Free energy of the four-state Potts model with couplings of both signs on the square lattice with two types of bond

The infinite square lattice has a site at each integer (x,y). Sites that differ by (1,0) share a bond of type 1, and those that differ by (0,1) share a bond of type 2. Each site has one of the colours a, b, c, d, and δᵢⱼ is 1 for equal colours and 0 otherwise. The Boltzmann weight has a factor (3/2)^δᵢⱼ for each bond of type 1 and (1/4)^δᵢⱼ for each bond of type 2. Z sums these weights on a box of N sites with free boundaries. Bound p = lim (ln Z)/N, which is −βf per site.

Bounds are rounded outwards (lower ones down, upper ones up). Gaps and percentages come from the printed numbers, unless stated otherwise.

The best product state found is uniform. By Gibbs–Bogoliubov, p is at least any state's entropy plus its mean log weight, here ln 4 + (1/4) ln(3/2) + (1/4) ln(1/4), so p ≥ 1.1410.

Order the sites by y, then x, and write the weight as a product of one factor W per site, which depends on that site and on a few earlier ones, its shield. Summing over the last site turns its W into a number R(shield), and so on backwards, so each site multiplies Z by between min R and max R. Moving a positive factor from some sites in one W to their translates in another leaves p unchanged, and can make R more even. Site 0 is the origin, and its shield is the first k of 1, 2, … = (−1,0), (0,−1), (1,−1), (2,−1), (−2,0), (3,−1), (−3,0), (4,−1). Shield states are listed up to permuting the colours.

With nothing moved, only the sites that interact with site 0 matter.
W = (3/2)^δ₀₁ · (1/4)^δ₀₂, so R(aa) = 3/8 + 3 = 27/8, R(ab) = 3/2 + 1/4 + 2 = 15/4.
Hence 27/8 ≤ e^p ≤ 15/4, and 1.216 ≤ p ≤ 1.322.

At k = 3, move factors from 1,2 to 0,3 and 2,3 to 1,0.
W = (3/2)^δ₀₁ · (1/4)^δ₀₂ · (9/10)^(δ₀₃ − δ₁₂) · (46/45)^(δ₀₁ − δ₂₃), so R(aaa) = 3/8 + 3×25/23 = 669/184, R(aab) = 23/54 + 1 + 2×10/9 = 197/54, R(aba) = 69/50 + 1/4 + 2 = 363/100, R(abb) = 3/2 + 81/368 + 2×45/46 = 1353/368, R(abc) = 23/15 + 1/4 + 9/10 + 1 = 221/60.
Hence 363/100 ≤ e^p ≤ 221/60, and 1.289 ≤ p ≤ 1.304.

At k = 4, move factors from 1,2 to 0,3; 1,3 to 0,4 and 2,3 to 1,0.
W = (3/2)^δ₀₁ · (1/4)^δ₀₂ · (17/19)^(δ₀₃ − δ₁₂) · (87/88)^(δ₀₄ − δ₁₃) · (40/39)^(δ₀₁ − δ₂₃), so R(aaaa) = 0.37500 + 3×1.10223 ≈ 3.6817, R(aaab) = 3.6735, R(aaba) = 3.6603, R(aabb) = 3.6538, R(aabc) = 3.6525, R(abaa) = 3.6524, R(abab) = 3.6653, R(abac) = 3.6567, R(abba) = 1.48295 + 0.21809 + 2×0.97500 ≈ 3.6510, R(abbb) = 3.6656, R(abbc) = 3.6570, R(abca) = 3.6657, R(abcb) = 3.6804, R(abcc) = 3.6730, R(abcd) = 3.6718.
Hence, rounding outwards, 3.6510 ≤ e^p ≤ 3.6817, and 1.2950 ≤ p ≤ 1.3034.

Next, arbitrary moved factors are optimized for each side separately, the lower one by a local search. The upper bound is then the Markov entropy decomposition, which replaces the entropy per site by that of a site given its shield. Gaps are relative to Δ = p − 1.1411, the gain over uniformly random states, which is 0.157 at the midpoint of the best bounds.
k | shield states | p ≥ | p ≤ | gap/Δ | time
2 | 2 | 1.216 | 1.322 | 68% | 0.07 s
3 | 5 | 1.289 | 1.302 | 8.3% | 0.06 s
4 | 15 | 1.2971 | 1.3006 | 2.2% | 0.07 s
5 | 51 | 1.2974 | 1.2990 | 1.0% | 0.1 s
6 | 187 | 1.29836 | 1.29880 | 0.28% | 0.1 s
7 | 715 | 1.29841 | 1.29862 | 0.13% | 0.3 s
8 | 2,795 | 1.298528 | 1.298587 | 0.038% | 2 s

Adding (1,−1) at k = 3 divides the gap by 8.2, while adding (−3,0) at k = 7 removes 52% of it. The Bethe approximation, 1.2964, lies 1.4% of Δ below the best lower bound. At k = 6, the upper bound is 1.322 with nothing moved, no better with one-site factors, 1.30076 with pairs, 1.29886 with triples and 1.29880 with four-site factors, as with all factors. Leaving one site that doesn't interact with site 0 out of the k = 6 shield raises the unrounded upper bound by these shares of Δ: (1,−1) 15%, (2,−1) 1.7%, (−2,0) 1.1%, (3,−1) 0.12%.

The local distribution that attains the k = 8 upper bound has, uncertified, ⟨δᵢⱼ⟩ = 0.345 on type 1 and ⟨δᵢⱼ⟩ = 0.075 on type 2, against 0.250 and 0.250 in the product state. With the weight (1/4)^(δᵢⱼ) changed to w^(δᵢⱼ), w = 25/102 gives p ≤ 1.297114 and w = 51/200 gives p ≤ 1.300087. As p is convex in ln w, with slope ⟨δᵢⱼ⟩ on type 2, chords to p ≥ 1.298528 prove 0.0714 ≤ ⟨δᵢⱼ⟩ ≤ 0.0788, averaged over bonds of type 2.